# What squares of pair operators can't prove: 8 electrons in 6 orbitals of ZnO(CH₃)⁻ with its Zn–C bond stretched to 2.70 Å

ZnO(CH₃)⁻, linear at the metal, with its Zn–C bond stretched from 2.02 to 2.70 Å. Its heavy atoms lie along y. Bond lengths in Å: Zn–O 1.63. We keep 8 electrons in 6 localized RHF/def2-SVP orbitals, and freeze the other 40. Filled in the mean field: 1 = σ(Zn–O), 2 = px(O), 3 = pz(O), 4 = σ(Zn–C). Empty: 5 = σ*(O–Zn–C), 6 = pz(Zn).

H = Σ h_pq E_pq + ½ Σ (pq|rs) (E_pq E_rs − δ_qr E_ps), where E_pq = a†_p↑ a_q↑ + a†_p↓ a_q↓. It is defined by these rounded integrals, in units of 10 millihartree, with h_pq = h_qp and (pq|rs) = (qp|rs) = (rs|pq). Any others are zero.
h11 = −389, h22 = −341, h33 = −341, h44 = −163, h55 = −204, h66 = −188, h14 = 6, h15 = −62, h36 = 52, h45 = 16
(11|11) = 73, (11|22) = 60, (11|33) = 60, (11|44) = 18, (11|55) = 36, (11|66) = 35, (22|22) = 67, (22|33) = 60, (22|44) = 16, (22|55) = 31, (22|66) = 31, (33|33) = 67, (33|44) = 16, (33|55) = 31, (33|66) = 33, (44|44) = 48, (44|55) = 31, (44|66) = 23, (55|55) = 32, (55|66) = 30, (66|66) = 35
(12|12) = 8, (13|13) = 8, (15|15) = 8, (16|16) = 2, (23|23) = 3, (25|25) = 1, (26|26) = 1, (35|35) = 1, (36|36) = 6, (45|45) = 7, (46|46) = 1, (56|56) = 4
(11|14) = −2, (11|15) = 16, (11|36) = −10, (11|45) = −5, (22|14) = −2, (22|15) = 14, (22|36) = −12, (22|45) = −4, (33|14) = −2, (33|15) = 14, (33|36) = −14, (33|45) = −4, (44|14) = −1, (44|15) = −3, (44|36) = 2, (44|45) = 9, (55|15) = 2, (55|36) = −1, (66|14) = 1, (66|15) = 1, (66|45) = −4
(12|25) = 1, (13|16) = −1, (13|35) = 1, (13|46) = 1, (13|56) = −2, (14|15) = −1, (14|36) = 1, (14|45) = −1, (15|36) = −5, (15|45) = −1, (16|35) = −1, (16|46) = 1, (16|56) = −2, (23|26) = −1, (35|56) = 1, (46|56) = −2

Proved bounds are rounded outwards, and gaps and percentages come from the printed numbers. Means, estimates and other approximate numbers below are rounded one at a time, so a list of them can miss its exact total in the last digit, and one that shows as zero may just be small.

A lower bound L on the lowest energy E of 8 electrons is proved by writing H − L as a sum of squares |A|² = A†A, plus terms that vanish for 8 electrons. Suppose that each A is a linear combination of annihilators and products of two annihilators, or is the adjoint of one. These are the D and Q conditions on the two-electron density matrix. How high can L be? It can't exceed the mean of H under any linear rule for taking means that gives 1 the mean 1, those vanishing terms the mean 0, and each such square a nonnegative mean, even if no state has those means. The aim is to build such a rule by hand, with as low an energy as possible, and then to find a square of another type that rules it out.

## How pairs couple

The mean-field determinant Φ = |222200⟩ has the energy −2·389 − 2·341 − 2·341 − 2·163 + 73 + 67 + 67 + 48 + 4·60 + 4·60 + 4·18 + 4·60 + 4·16 + 4·16 − 2·8 − 2·8 − 2·3 = −1331. Let P_pp = a_p↓ a_p↑ and P_pq = a_q↓ a_p↑ + a_p↓ a_q↑ remove singlet pairs, and let R_pq = (√2 a_q↑ a_p↑, a_q↓ a_p↑ + a_q↑ a_p↓, √2 a_q↓ a_p↓) remove a triplet pair. Write P12 for P_pq with p = 1 and q = 2, and so on. Each of these operators with p ≠ q is √2 times a normalized one.

H moves a normalized pair from the filled orbitals i, j to the empty orbitals a, b with the amplitude (ia|jb) + (ib|ja) for a singlet and (ia|jb) − (ib|ja) for a triplet, except that each doubly occupied orbital brings a factor 1/√2. Where that factor occurs once, we use 0.7, which keeps the numbers rational and just shrinks that excitation by 1%.

| singlet from | to 55 | to 56 | to 66 |
| --- | --- | --- | --- |
| 11 | 8 | 0 | 2 |
| 12 | 0 | 0 | 0 |
| 13 | 0 | −6 | 0 |
| 14 | −1.4 | 0 | 1.4 |
| 22 | 1 | 0 | 1 |
| 23 | 0 | 0 | 0 |
| 24 | 0 | 0 | 0 |
| 33 | 1 | 0 | 6 |
| 34 | 0 | 0 | 0 |
| 44 | 7 | 0 | 1 |

| triplet from | to 56 |
| --- | --- |
| 12 | 0 |
| 13 | −4 |
| 14 | 0 |
| 23 | 0 |
| 24 | 0 |
| 34 | 0 |

## A density matrix that no state has

In a real state, each excitation with the amplitude t has to be paid for with a probability t² of being excited. But pair operators can't tell whether several excitations share the same probability. Choose some filled orbitals and as many empty ones, and let Ω be Φ with all the electrons of the first moved into the second. Match the pairs in the first set one-to-one with those in the second, singlets with singlets and triplets with triplets, and let χ be the sum of those pair excitations of Φ, each with the sign that lowers the energy. Then take means with
ρ = (|Φ⟩⟨Φ| + t |χ⟩⟨Φ| + t |Φ⟩⟨χ| + t² |Ω⟩⟨Ω|)/(1 + t²).
With two or more orbitals in each set, this isn't a positive operator. But if A removes two electrons, with the vectors of coefficients x on the chosen filled pairs and y on the chosen empty ones, then |AΦ| ≥ |x|, |AΩ| ≥ |y| and |⟨Aχ|AΦ⟩| ≤ |x||y|. So the mean of |A|² is at least (|x| − t|y|)²/(1 + t²) ≥ 0. The same holds if A adds two, with x and y exchanged, and operators that add or remove one electron don't see χ at all. With v = −⟨χ|H|Φ⟩, which is the sum of the sizes of the matched amplitudes with each triplet counted three times, and Δ for the energy of Ω above Φ, the mean of H lies (2tv − t²Δ)/(1 + t²) below that in Φ. The best t makes this √(Δ²/4 + v²) − Δ/2. Of the choices that empty just one orbital, the table has only the main ones.

| emptied | filled | v for the best matching | Δ | lowering |
| --- | --- | --- | --- | --- |
| 1 | 5 | 8 | 163 | 0.39 |
| 3 | 6 | 6 | 100 | 0.36 |
| 4 | 5 | 7 | 74 | 0.66 |
| 12 | 56 | 8 + 1 = 9 | 339 | 0.24 |
| 13 | 56 | 8 + 6 + 6 + 3·4 = 32 | 341 | 2.98 |
| 14 | 56 | 8 + 1.4 = 9.4 | 216 | 0.41 |
| 23 | 56 | 1 + 6 = 7 | 279 | 0.18 |
| 24 | 56 | 1 + 7 = 8 | 136 | 0.47 |
| 34 | 56 | 6 + 7 = 13 | 138 | 1.21 |

The best choice has Ω = |020222⟩ and
χ = (−P55†P11 + 0.5 P56†P13 − P66†P33 + 0.5 R56†·R13) Φ.
The best t is the unrounded lowering divided by v, so take t = 0.093. The mean of H is then −1331 − 3.002691/1.008649 ≤ −1333.97, and no proof from these squares can give a higher L.

For comparison, diagonalizing gives E ≈ −1333.66, and solving the semidefinite program shows that the best such proof gives L ≈ −1336.85 (both computed, not proved). So the true correlation energy is about 2.66, these squares allow 5.85, and ρ accounts for 9.7% of the difference.

## Looking for a square that it makes negative

The flaw in ρ is that one rare event, Ω, supports many excitations at once. An operator that undoes one electron's excitation can see that, because it meets every pair excitation that this electron is part of. So try squares of A + Σ c B, where A is E_ia, or the spin vector S_ia = ½ a_i† σ a_a with σ the Pauli matrices, and each B is an excitation E_bj or S_bj. Here i and j are among the orbitals that Ω empties, and a and b among those that it fills. Leaving out the factor 1/(1 + t²), the mean of |E_ia|² is 2t², from Ω, that of |E_bj|² is 2, from Φ, and that of E_ia†E_bj is t m, where m = ⟨χ|E_ai E_bj|Φ⟩. Different B have no cross terms. The best coefficients are therefore c = −t m/2, and leave (2 − Σ m²/2) t². For spin vectors, with m = ⟨χ|S_ai·S_bj|Φ⟩, each 2 becomes 1.5.

| A | m | lowest mean, divided by t² |
| --- | --- | --- |
| E15 | −2 with E51, 4 with E63 | −8.00 |
| E36 | 4 with E51, −2 with E63 | −8.00 |

The lowest mean is exactly zero for the other choices of A, which are E16, E35, S15, S16, S35 and S36.

So ρ fails the G condition. Take the square |E15 + 0.09 E51 − 0.19 E63|². Its values in Φ, between Φ and χ, and in Ω are 0.0884, −0.94 and 2, so its mean is
(0.0884 − 1.88 t + 2 t²)/(1 + t²) ≈ −0.069.
A square can't have a negative mean in any state, so no state, pure or mixed, has the one- and two-electron density matrices of ρ.

## What such squares add to the proof

A square can raise L only if it is negative under every rule that reaches L, and it stays useful in a tight proof only if it is nearly zero in the true ground state. These can pull apart, so beside each of the most negative ones, up to five in all, try the same operators with the coefficients that make it smallest in the ground state. The last column is the rise in the best L when that one square is allowed too (computed, not proved).

| operator to square | mean with ρ | mean in the ground state | rise in L |
| --- | --- | --- | --- |
| E15 + 0.09 E51 − 0.19 E63 | −0.069 | 0.044 | 0.47 |
| E15 + 0.05 E51 − 0.07 E63 | −0.038 | 0.013 | 0.09 |
| E36 − 0.19 E51 + 0.09 E63 | −0.069 | 0.034 | 0.13 |
| E36 − 0.07 E51 + 0.06 E63 | −0.040 | 0.005 | 0.00 |

## Result

It is proved that squares of pair operators alone can't give a bound above −1333.97 for this Hamiltonian, which is about 3.1 millihartree below the computed E. With all the squares in the last table they would give about −1336.35, and with every square of a one-electron operator (the full G condition) about −1333.84.

# The same method for 8 electrons in 6 orbitals of ZnO(CH₃)⁻ with its Zn–C bond stretched to 3.80 Å

ZnO(CH₃)⁻, linear at the metal, with its Zn–C bond stretched from 2.02 to 3.80 Å. Its heavy atoms lie along y. Bond lengths in Å: Zn–O 1.63. We keep 8 electrons in 6 localized RHF/def2-SVP orbitals, and freeze the other 40. Filled in the mean field: 1 = σ(Zn–O), 2 = px(O), 3 = pz(O), 4 = σ(Zn–C). Empty: 5 = σ*(Zn–O), 6 = pz(Zn).

H = Σ h_pq E_pq + ½ Σ (pq|rs) (E_pq E_rs − δ_qr E_ps), where E_pq = a†_p↑ a_q↑ + a†_p↓ a_q↓. It is defined by these rounded integrals, in units of 10 millihartree, with h_pq = h_qp and (pq|rs) = (qp|rs) = (rs|pq). Any others are zero.
h11 = −363, h22 = −339, h33 = −339, h44 = −134, h55 = −231, h66 = −181, h14 = 13, h15 = 79, h36 = 51, h45 = −20
(11|11) = 66, (11|22) = 58, (11|33) = 58, (11|44) = 14, (11|55) = 44, (11|66) = 35, (22|22) = 68, (22|33) = 61, (22|44) = 12, (22|55) = 40, (22|66) = 31, (33|33) = 68, (33|44) = 12, (33|55) = 40, (33|66) = 33, (44|44) = 45, (44|55) = 19, (44|66) = 17, (55|55) = 35, (55|66) = 31, (66|66) = 35
(12|12) = 6, (13|13) = 6, (15|15) = 12, (16|16) = 2, (23|23) = 3, (25|25) = 2, (26|26) = 1, (35|35) = 2, (36|36) = 6, (45|45) = 4, (46|46) = 1, (56|56) = 4
(11|14) = −3, (11|15) = −17, (11|36) = −8, (11|45) = 6, (22|14) = −3, (22|15) = −17, (22|36) = −12, (22|45) = 5, (33|14) = −3, (33|15) = −17, (33|36) = −14, (33|45) = 5, (44|15) = 2, (44|36) = 1, (44|45) = −8, (55|14) = −1, (55|15) = −8, (55|36) = −4, (55|45) = 3, (66|15) = −1, (66|45) = 4
(12|25) = −2, (13|35) = −2, (13|46) = 1, (13|56) = 3, (14|15) = 2, (14|36) = 1, (15|36) = 7, (15|45) = −1, (16|35) = 1, (16|46) = 1, (16|56) = 2, (23|26) = −1, (35|56) = 1, (46|56) = 1

A lower bound L on the lowest energy E of 8 electrons is proved by writing H − L as a sum of squares |A|² = A†A, plus terms that vanish for 8 electrons. Suppose that each A is a linear combination of annihilators and products of two annihilators, or is the adjoint of one.

## How pairs couple

The mean-field determinant Φ = |222200⟩ has the energy −2·363 − 2·339 − 2·339 − 2·134 + 66 + 68 + 68 + 45 + 4·58 + 4·58 + 4·14 + 4·61 + 4·12 + 4·12 − 2·6 − 2·6 − 2·3 = −1273.

| singlet from | to 55 | to 56 | to 66 |
| --- | --- | --- | --- |
| 11 | 12 | 0 | 2 |
| 12 | 0 | 0 | 0 |
| 13 | 0 | 8 | 0 |
| 14 | −1.4 | 0 | 1.4 |
| 22 | 2 | 0 | 1 |
| 23 | 0 | 0 | 0 |
| 24 | 0 | 0 | 0 |
| 33 | 2 | 0 | 6 |
| 34 | 0 | 0 | 0 |
| 44 | 4 | 0 | 1 |

| triplet from | to 56 |
| --- | --- |
| 12 | 0 |
| 13 | 6 |
| 14 | 0 |
| 23 | 0 |
| 24 | 0 |
| 34 | 0 |

## A density matrix that no state has

Of the choices that empty just one orbital, the table has only the main ones.

| emptied | filled | v for the best matching | Δ | lowering |
| --- | --- | --- | --- | --- |
| 1 | 5 | 12 | 117 | 1.22 |
| 12 | 56 | 12 + 1 = 13 | 260 | 0.65 |
| 13 | 56 | 12 + 8 + 6 + 3·6 = 44 | 262 | 7.19 |
| 14 | 56 | 12 + 1.4 = 13.4 | 207 | 0.86 |
| 23 | 56 | 2 + 6 = 8 | 230 | 0.28 |
| 24 | 56 | 1 + 4 = 5 | 149 | 0.17 |
| 34 | 56 | 6 + 4 = 10 | 151 | 0.66 |

The best choice has Ω = |020222⟩ and
χ = (−P55†P11 − 0.5 P56†P13 − P66†P33 − 0.5 R56†·R13) Φ.
The best t is the unrounded lowering divided by v, so take t = 0.16. The mean of H is then −1273 − 7.3728/1.0256 ≤ −1280.18, and no proof from these squares can give a higher L.

For comparison, diagonalizing gives E ≈ −1276.74, and solving the semidefinite program shows that the best such proof gives L ≈ −1283.59 (both computed, not proved). So the true correlation energy is about 3.74, these squares allow 10.59, and ρ accounts for 50% of the difference.

## Looking for a square that it makes negative

| A | m | lowest mean, divided by t² |
| --- | --- | --- |
| E15 | −2 with E51, −4 with E63 | −8.00 |
| E36 | −4 with E51, −2 with E63 | −8.00 |

The lowest mean is exactly zero for the other choices of A, which are E16, E35, S15, S16, S35 and S36.

So ρ fails the G condition. Take the square |E15 + 0.16 E51 + 0.32 E63|². Its values in Φ, between Φ and χ, and in Ω are 0.256, −1.6 and 2, so its mean is
(0.256 − 3.2 t + 2 t²)/(1 + t²) ≈ −0.20.
A square can't have a negative mean in any state, so no state, pure or mixed, has the one- and two-electron density matrices of ρ.

## What such squares add to the proof

The last column is the rise in the best L when that one square is allowed too (computed, not proved).

| operator to square | mean with ρ | mean in the ground state | rise in L |
| --- | --- | --- | --- |
| E15 + 0.16 E51 + 0.32 E63 | −0.200 | 0.100 | 3.13 |
| E15 + 0.08 E51 + 0.12 E63 | −0.109 | 0.008 | 2.27 |
| E36 + 0.32 E51 + 0.16 E63 | −0.200 | 0.120 | 0.54 |
| E36 + 0.12 E51 + 0.07 E63 | −0.106 | 0.025 | 0.00 |

## Result

It is proved that squares of pair operators alone can't give a bound above −1280.18 for this Hamiltonian, which is about 34 millihartree below the computed E. With all the squares in the last table they would give about −1280.39, and with every square of a one-electron operator (the full G condition) about −1276.87.

# The same method for one C–H σ bond and one N=O bond of nitrosomethane with its N–O bond stretched to 1.40 Å

Nitrosomethane (CH₃NO, SMILES CN=O), with its N–O bond stretched from 1.21 to 1.40 Å. Bond lengths in Å: C–H5 1.09. We keep 6 electrons in 6 localized RHF/6-31G* orbitals, and freeze the other 18. Filled in the mean field: 1 = σ(C–H5), 2 = σ(N–O), 3 = π(N–O). Empty: 4 = π*(N–O), 5 = σ*(N–O), 6 = σ*(C–H5). Only the repulsion integrals that round to at least 20 millihartree in size are kept, and the mean field of the others is included in h.

H = Σ h_pq E_pq + ½ Σ (pq|rs) (E_pq E_rs − δ_qr E_ps), where E_pq = a†_p↑ a_q↑ + a†_p↓ a_q↓. It is defined by these rounded integrals, in units of 10 millihartree, with h_pq = h_qp and (pq|rs) = (qp|rs) = (rs|pq). Any others are zero.
h11 = −232, h22 = −333, h33 = −260, h44 = −239, h55 = −237, h66 = −143, h12 = 2, h13 = −4, h14 = −7, h15 = −2, h16 = −11, h25 = 7, h34 = 2, h36 = 3, h46 = −7, h56 = 3
(11|11) = 68, (11|22) = 24, (11|33) = 22, (11|44) = 27, (11|55) = 24, (11|66) = 63, (22|22) = 79, (22|33) = 58, (22|44) = 57, (22|55) = 72, (22|66) = 23, (33|33) = 56, (33|44) = 52, (33|55) = 57, (33|66) = 22, (44|44) = 59, (44|55) = 58, (44|66) = 26, (55|55) = 72, (55|66) = 24, (66|66) = 63
(16|16) = 15, (23|23) = 5, (24|24) = 2, (25|25) = 21, (34|34) = 18, (35|35) = 3, (45|45) = 3
(11|13) = −2, (11|14) = −5, (11|15) = 2, (11|25) = 4, (11|34) = 5, (11|36) = 2, (22|13) = 2, (22|14) = 3, (22|16) = 3, (22|25) = −2, (22|34) = −2, (22|36) = −2, (33|14) = 3, (33|16) = 3, (33|25) = −6, (33|34) = −8, (33|36) = −2, (44|13) = 2, (44|14) = 4, (44|16) = 3, (44|25) = 4, (44|34) = 4, (55|14) = 3, (55|16) = 3, (55|25) = −2, (55|34) = −2, (55|36) = −2, (66|13) = −2, (66|14) = −4, (66|15) = 2, (66|16) = −2, (66|25) = 3, (66|34) = 4, (66|36) = 2
(16|46) = −2, (23|45) = 4, (24|35) = 2, (25|34) = 15

A lower bound L on the lowest energy E of 6 electrons is proved by writing H − L as a sum of squares |A|² = A†A, plus terms that vanish for 6 electrons. Suppose that each A is a linear combination of annihilators and products of two annihilators, or is the adjoint of one.

## How pairs couple

The mean-field determinant Φ = |222000⟩ has the energy −2·232 − 2·333 − 2·260 + 68 + 79 + 56 + 4·24 + 4·22 + 4·58 − 2·5 = −1041.

| singlet from | to 44 | to 45 | to 46 | to 55 | to 56 | to 66 |
| --- | --- | --- | --- | --- | --- | --- |
| 11 | 0 | 0 | 0 | 0 | 0 | 15 |
| 12 | 0 | 0 | 0 | 0 | 0 | 0 |
| 13 | 0 | 0 | 0 | 0 | 0 | 0 |
| 22 | 2 | 0 | 0 | 21 | 0 | 0 |
| 23 | 0 | 17 | 0 | 0 | 0 | 0 |
| 33 | 18 | 0 | 0 | 3 | 0 | 0 |

| triplet from | to 45 | to 46 | to 56 |
| --- | --- | --- | --- |
| 12 | 0 | 0 | 0 |
| 13 | 0 | 0 | 0 |
| 23 | −13 | 0 | 0 |

## A density matrix that no state has

Of the choices that empty just one orbital, the table has only the main ones.

| emptied | filled | v for the best matching | Δ | lowering |
| --- | --- | --- | --- | --- |
| 2 | 5 | 21 | 185 | 2.35 |
| 3 | 4 | 18 | 67 | 4.53 |
| 12 | 45 | 21 | 376 | 1.17 |
| 12 | 46 | 15 + 2 = 17 | 299 | 0.96 |
| 12 | 56 | 15 + 21 = 36 | 358 | 3.58 |
| 13 | 45 | 18 | 329 | 0.98 |
| 13 | 46 | 15 + 18 = 33 | 232 | 4.60 |
| 13 | 56 | 15 + 3 = 18 | 263 | 1.23 |
| 23 | 45 | 21 + 17 + 18 + 3·13 = 95 | 254 | 31.60 |
| 23 | 46 | 18 | 437 | 0.74 |
| 23 | 56 | 21 | 434 | 1.01 |
| 123 | 456 | 15 + 21 + 17 + 18 + 3·13 = 110 | 423 | 26.90 |

The best choice has Ω = |200220⟩ and
χ = (−P55†P22 − 0.5 P45†P23 − P44†P33 + 0.5 R45†·R23) Φ.
The best t is the unrounded lowering divided by v, so take t = 0.33. The mean of H is then −1041 − 35.0394/1.1089 ≤ −1072.59, and no proof from these squares can give a higher L.

For comparison, diagonalizing gives E ≈ −1052.83, and solving the semidefinite program shows that the best such proof gives L ≈ −1077.51 (both computed, not proved). So the true correlation energy is about 11.83, these squares allow 36.51, and ρ accounts for 80% of the difference.

## Looking for a square that it makes negative

| A | m | lowest mean, divided by t² |
| --- | --- | --- |
| E25 | −2 with E52, −4 with E43 | −8.00 |
| E34 | −4 with E52, −2 with E43 | −8.00 |

The lowest mean is exactly zero for the other choices of A, which are E24, E35, S24, S25, S34 and S35.

So ρ fails the G condition. Take the square |E25 + 0.33 E52 + 0.66 E43|². Its values in Φ, between Φ and χ, and in Ω are 1.089, −3.3 and 2, so its mean is
(1.089 − 6.6 t + 2 t²)/(1 + t²) ≈ −0.79.
A square can't have a negative mean in any state, so no state, pure or mixed, has the one- and two-electron density matrices of ρ.

## What such squares add to the proof

The last column is the rise in the best L when that one square is allowed too (computed, not proved).

| operator to square | mean with ρ | mean in the ground state | rise in L |
| --- | --- | --- | --- |
| E25 + 0.33 E52 + 0.66 E43 | −0.786 | 0.672 | 4.26 |
| E25 + 0.09 E52 + 0.13 E43 | −0.175 | 0.008 | 2.22 |
| E34 + 0.66 E52 + 0.33 E43 | −0.786 | 0.643 | 4.75 |
| E34 + 0.12 E52 + 0.23 E43 | −0.242 | 0.035 | 1.35 |

## Result

It is proved that squares of pair operators alone can't give a bound above −1072.59 for this Hamiltonian, which is about 198 millihartree below the computed E. With all the squares in the last table they would give about −1070.66, and with every square of a one-electron operator (the full G condition) about −1053.36.